Bounds on the charge gap of 6-aminofulvene in the Hubbard model

The molecule is C₆H₇N, with the SMILES NC=C1C=CC=C1. Its seven heavy atoms, numbered in that order, have one π orbital each, and the seven bonds are 1–2–…–7 and 3–7. The Hamiltonian is H = −t Σ hᵢⱼ + Σ εᵢnᵢ + U Σ nᵢ↑nᵢ↓, where hᵢⱼ = Σσ (c†ᵢσ cⱼσ + h.c.) hops along a bond. Here t = 1 and U = 2, so energies are in units of t. The site energy εᵢ is −2.5 on nitrogen 1, and 0 elsewhere.

E(N) is the lowest energy of this finite lattice model with N π electrons and any spin. We bound Δ = E(9) + E(7) − 2E(8), the model's ionization energy less its electron affinity.

Bounds are rounded outwards (lower ones down, upper ones up). Differences and percentages come from the printed numbers.

The Hückel levels are −2.9116, −2.0514, −0.8815, −0.6180, 0.4515, 1.6180 and 1.8930, so eight free electrons close a shell below a gap of 1.0695. Atom by atom, the frontier orbitals are (0, 0, 0, 0.60, 0.37, −0.37, −0.60) at −0.6180 and (0.25, −0.75, 0.08, 0.35, −0.24, −0.24, 0.35) at 0.4515.

energy | N = 7 | N = 8 | N = 9 | second difference
free electrons | −12.3070 | −12.9250 | −12.4735 | 1.0695
least interaction energy | 0 | 2 | 4 | 0
best determinant found (upper bounds) | −8.557 | −8.010 | −6.680 | 0.783
Lanczos vector (upper bounds) | −8.875 | −8.409 | −6.957 | 0.986

The Lanczos vectors have spins 1/2, 0 and 1/2. To prove Δ > 0, lower bounds on E(7) and E(9) must add up to more than 2×(−8.409) = −16.818. For each N we minimize ⟨H⟩ over moments for which ⟨A†B⟩ is a positive semidefinite matrix and ⟨A†(Σnᵢ − N)⟩ = 0, averaging over the symmetry (4↔7, 5↔6), and verify the dual solution in interval arithmetic. For N = 7 and 9 every multiplet has a member with total Sᶻ = ½, so that is fixed too. Rung 0 draws A and B from 1, cᵢσ, nᵢ, nᵢ↑nᵢ↓, cᵢ↑cᵢ↓ and the spins Sᵢ, and each later rung adds a family, all together with adjoints, spin-rotated images and i ↔ j.

rung | added | most moments | seconds | E(7) ≥ | E(8) ≥ | E(9) ≥ | Δ ≥ | Δ ≤
0 | – | 178 | 0.2 | −10.952 | −10.713 | −8.474 | −2.608 | 5.594
1 | nᵢ↓cᵢ↑ on the 7 atoms | 252 | 0.3 | −9.259 | −8.704 | −7.138 | 0.421 | 1.576
2 | Sᶻᵢcⱼ↑ + S⁻ᵢcⱼ↓ on the 7 bonds | 497 | 0.8 | −9.033 | −8.508 | −7.024 | 0.761 | 1.184
3 | Sᶻᵢcₖ↑ + S⁻ᵢcₖ↓ on the 8 pairs i, k two bonds apart | 946 | 3.6 | −8.960 | −8.451 | −6.996 | 0.862 | 1.070
4 | c†ⱼ↓cᵢ↑cᵢ↓ on the 7 bonds | 1400 | 8.3 | −8.947 | −8.447 | −6.990 | 0.881 | 1.062
5 | c†c and cc on all 21 pairs (the D, Q and G conditions) | 1996 | 29 | −8.905 | −8.428 | −6.971 | 0.942 | 1.024
6 | nᵢcⱼ↑ on the 7 bonds | 2489 | 46 | −8.897 | −8.422 | −6.966 | 0.955 | 1.012

Rung 1 is the first to prove Δ > 0. By the last, eight electrons are favoured over both 7 and 9 for every chemical potential between −8.409 + 8.897 = 0.488 and −6.966 + 8.409 = 1.443. Rung 3 shows that the determinants' 0.783 is too low. The last brackets on the three energies are 0.022, 0.013 and 0.009 wide, which makes that on Δ 0.057 wide, or 5.8% of the trial states' |Δ|.

Rung 6 gives these bounds when it is told less about the sector.

rung 6 with | E(7) ≥ | E(8) ≥ | E(9) ≥ | Δ ≥ | Δ ≤
no condition on Sᶻ | −8.915 | −8.422 | −6.973 | 0.930 | 1.012
only ⟨Σnᵢ⟩ = N | −8.916 | −8.422 | −6.974 | 0.928 | 1.012

These are some of the last rung's uncertified moments, with the symmetry-averaged trial states' in brackets.

moment | N = 7 | N = 8 | N = 9
⟨n₁⟩ | 1.702 (1.709) | 1.780 (1.780) | 1.899 (1.899)
⟨n₂⟩ | 0.722 (0.720) | 0.814 (0.812) | 1.131 (1.130)
⟨n₃⟩ | 1.012 (1.023) | 1.077 (1.078) | 1.168 (1.167)
⟨n₄⟩ | 0.840 (0.833) | 1.086 (1.087) | 1.210 (1.210)
⟨n₅⟩ | 0.941 (0.942) | 1.079 (1.078) | 1.192 (1.192)
Σ⟨nᵢ↑nᵢ↓⟩ | 1.448 (1.481) | 2.002 (2.018) | 2.596 (2.606)